Is there a gap in a qutrit chain with the moves 01 ↔ 10, 02 ↔ 12 and 11 ↔ 21?

Each site of an infinite chain has the states |0⟩, |1⟩, |2⟩, and H = Σhᵢ, where hᵢ acts on 2 consecutive sites as P₁ + P₂ + P₃ + P₄, with orthogonal projectors on
P₁: 3|01⟩ − 2|10⟩
P₂: 3|02⟩ + 2|12⟩
P₃: 3|11⟩ − 2|21⟩
P₄: |22⟩
Bound Δ, the infimum of the positive spectrum over all finite defects and domain walls between zero-energy states.

All bounds are rounded outwards (lower ones down, upper ones up). The percentage width comes from the printed bounds, as does the percentage after “at least”, which is rounded down.

Up to period 3, the repeating pattern on which no term acts is 0.

Upper bounds. H maps a finite defect in such patterns only to other shapes and positions of it, and any positive level among these is at least Δ (z is the Bloch phase per step, tried at ±1). A search of hundreds of defects for low levels gave this example:
- …000 1 000… only hops, in steps of 1. On it 13H = 13 − 6z − 6z⁻¹. At z = 1 this is 1/13.

On 3 sites, h₁+h₂ splits the strings on which it acts into connected classes:
001 010 100: [[9,−6,0], [−6,13,−6], [0,−6,4]]/13, eigenvalues 0, 7/13, 19/13
002 012 102 112 202 212: [[9,6,0,0,0,0], [6,13,−6,0,0,0], [0,−6,13,6,0,0], [0,0,6,13,0,−6], [0,0,0,0,9,6], [0,0,0,−6,6,8]]/13, eigenvalues 0, 0.233, 0.618, 1, 1.38, …
the 10 strings connected to 011: eigenvalues 0.00679, 0.100, (13 − 2√13)/13, 0.563, …
020 120: [[9,6], [6,4]]/13, eigenvalues 0, 1
022 122: [[22,6], [6,17]]/13, eigenvalues 1, 2
220: 1
222: 2

Lower bounds. Let εₘ be the least nonzero level of m consecutive terms with open ends. Terms more than 1 apart commute, so their products are ≥ 0, and ‖h‖ ≤ 1. Squaring the block and adding its translates, as Knabe did, then gives Δ ≥ (mεₘ − 1)/(m − 1), which no length below makes positive. More flexibly, a semidefinite program makes Σᵢⱼhᵢhⱼ/(m − |i − j|) − γΣhᵢ/m + Y⊗1 − 1⊗Y ≥ 0 on the block, where Y acts on the excited states of m − 1 terms, within each class of strings that they connect. Over all translates Y cancels and only distant products are missing, so H² ≥ γH and Δ ≥ γ.
m | largest matrix | εₘ ≥ | in the class of | unknowns in Y | γ | seconds
2 | 10 | 0.00678 | 011 | 4 | fails (≈ −0.85) | 0.03
3 | 36 | 0.00730 | 0011 | 79 | 0.0320 | 0.09
4 | 116 | 0.00718 | 00011 | 889 | 0.0769230 | 0.7
5 | 358 | 0.00706 | 000011 | – | not run | 0.1

What mattered at m = 4. Each version of that inequality is limited by a worst block state (uncertified), whose products at distance 0, 1, … add up to about the best γ, in units of its energy. With Y = 0 it has 39, 52, 8, 1% of its energy on successive terms, whereas Y forces equal shares.
version | % of its energy in the leading parts of h | products by distance | γ
Y = 0 | P₃: 47, P₁: 43, P₂: 9, P₄: 1 | 1.000, −1.371, 0.082, 0.004 | none
no products beyond distance 1 | P₃: 56, P₁: 29, P₄: 8, P₂: 7 | 1.000, −1.059 | none
full | P₁: 100 | 1.0000, −0.9231, ≈0, ≈0 | 0.0769230

So 0.0769230 ≤ Δ ≤ 1/13, a width of under 0.001% of the upper bound. The level ε₅ ≤ 0.00707, with 37, 51, 10, 2, <1% of its energy on successive terms, lies at least 90% below Δ: the ends put it inside the bulk gap.